The Neumann gap of a polyomino of 13 squares

· A · · · ·
· B C D E ·
F G H I J K
L · · · · ·
M · · · · ·

With ∂ψ/∂n = 0 on the boundary of these 13 unit squares, the continuum −∇² has λ₁ = 0. Bound λ₂. Does the Payne–Weinberger bound for convex regions survive?

Bounds are rounded outwards (lower ones down, upper ones up). Widths and ratios come from the printed bounds.

Let m be the mean of ψ on a square. Over adjacent pairs, Σ(m − m′)² ≤ ∫|∇ψ|², and the variance within the squares is at most ∫|∇ψ|²/π². Adding the variances between and within them gives 1/λ₂ ≤ 1/a + 1/π², where a is the gap of the squares' graph Laplacian.

Dropping BG, DI and EJ leaves a tree. Join every pair of squares by its path. By Cauchy–Schwarz, 13/a is at most the largest total length of the paths through one link.

link | smaller side | sizes | each side's summed distances to it | total length
CH | ABCDE | 5, 8 | 6, 16 | 5×8 + 8×6 + 5×16 = 168
GH | FGLM | 4, 9 | 6, 17 | 4×9 + 9×6 + 4×17 = 158
FG | FLM | 3, 10 | 3, 26 | 3×10 + 10×3 + 3×26 = 138
HI | IJK | 3, 10 | 3, 21 | 3×10 + 10×3 + 3×21 = 123
FL | LM | 2, 11 | 1, 36 | 2×11 + 11×1 + 2×36 = 105
IJ | JK | 2, 11 | 1, 31 | 2×11 + 11×1 + 2×31 = 95
BC | AB | 2, 11 | 1, 27 | 2×11 + 11×1 + 2×27 = 87
CD | DE | 2, 11 | 1, 27 | 2×11 + 11×1 + 2×27 = 87
LM | M | 1, 12 | 0, 47 | 12 + 47 = 59
JK | K | 1, 12 | 0, 42 | 12 + 42 = 54
AB | A | 1, 12 | 0, 38 | 12 + 38 = 50
DE | E | 1, 12 | 0, 38 | 12 + 38 = 50

So a ≥ 13/168 and λ₂ ≥ 0.0767. The full Laplacian has the diagonal (1, 3, 3, 3, 2, 2, 3, 3, 3, 3, 1, 2, 1). With 0.167 taken off it, the pivots are 0.833, 1.63, 2.22, 2.38, 1.41, 1.83, 1.46, 1.04, 0.434, −3.70, 1.10, 1.20, 0.0017. Only J's is negative, so a > 0.167 and λ₂ ≥ 0.164. From above, try a bilinear ψ with these corner values:

  ·   1   2   ·   ·   ·   ·
  ·   2   1  −5 −10 −12   ·
 12   7   1  −5 −10 −13 −15
 15  12   2  −5 −10 −14 −15
 19  20   ·   ·   ·   ·   ·
 22  22   ·   ·   ·   ·   ·

Summed from A to M, ∫|∇ψ|² = (4 + 136 + 216 + 150 + 40 + 196 + 454 + 256 + 150 + 76 + 16 + 238 + 40)/6 = 986/3, ∫ψ² = (82 + 334 + 252 + 2100 + 4576 + 4858 + 1312 + 238 + 2100 + 5008 + 7318 + 9916 + 15520)/36 = 26807/18 and ∫ψ = 5/2. Without its mean, ψ gives λ₂ ≤ 0.221. On triangles of diameter h, Crouzeix–Raviart elements with Liu's correction, and conforming linear ones, give these lower and upper bounds:

h | edges | lower | upper | width/upper | time
1 | 89 | 0.184 | 0.222 | 17% | 5 ms
1/2 | 334 | 0.194 | 0.210 | 7.6% | 10 ms
1/4 | 1292 | 0.1989 | 0.2046 | 2.8% | 20 ms
1/8 | 5080 | 0.2005 | 0.2028 | 1.1% | 0.2 s (also bounding λ₃ to λ₆)

The farthest corners are 6 apart across and 3 in height. For a convex region, Payne and Weinberger would give λ₂ ≥ π²/45 = 0.219. Here that is false: it is 1.08 times the upper bound 0.2028.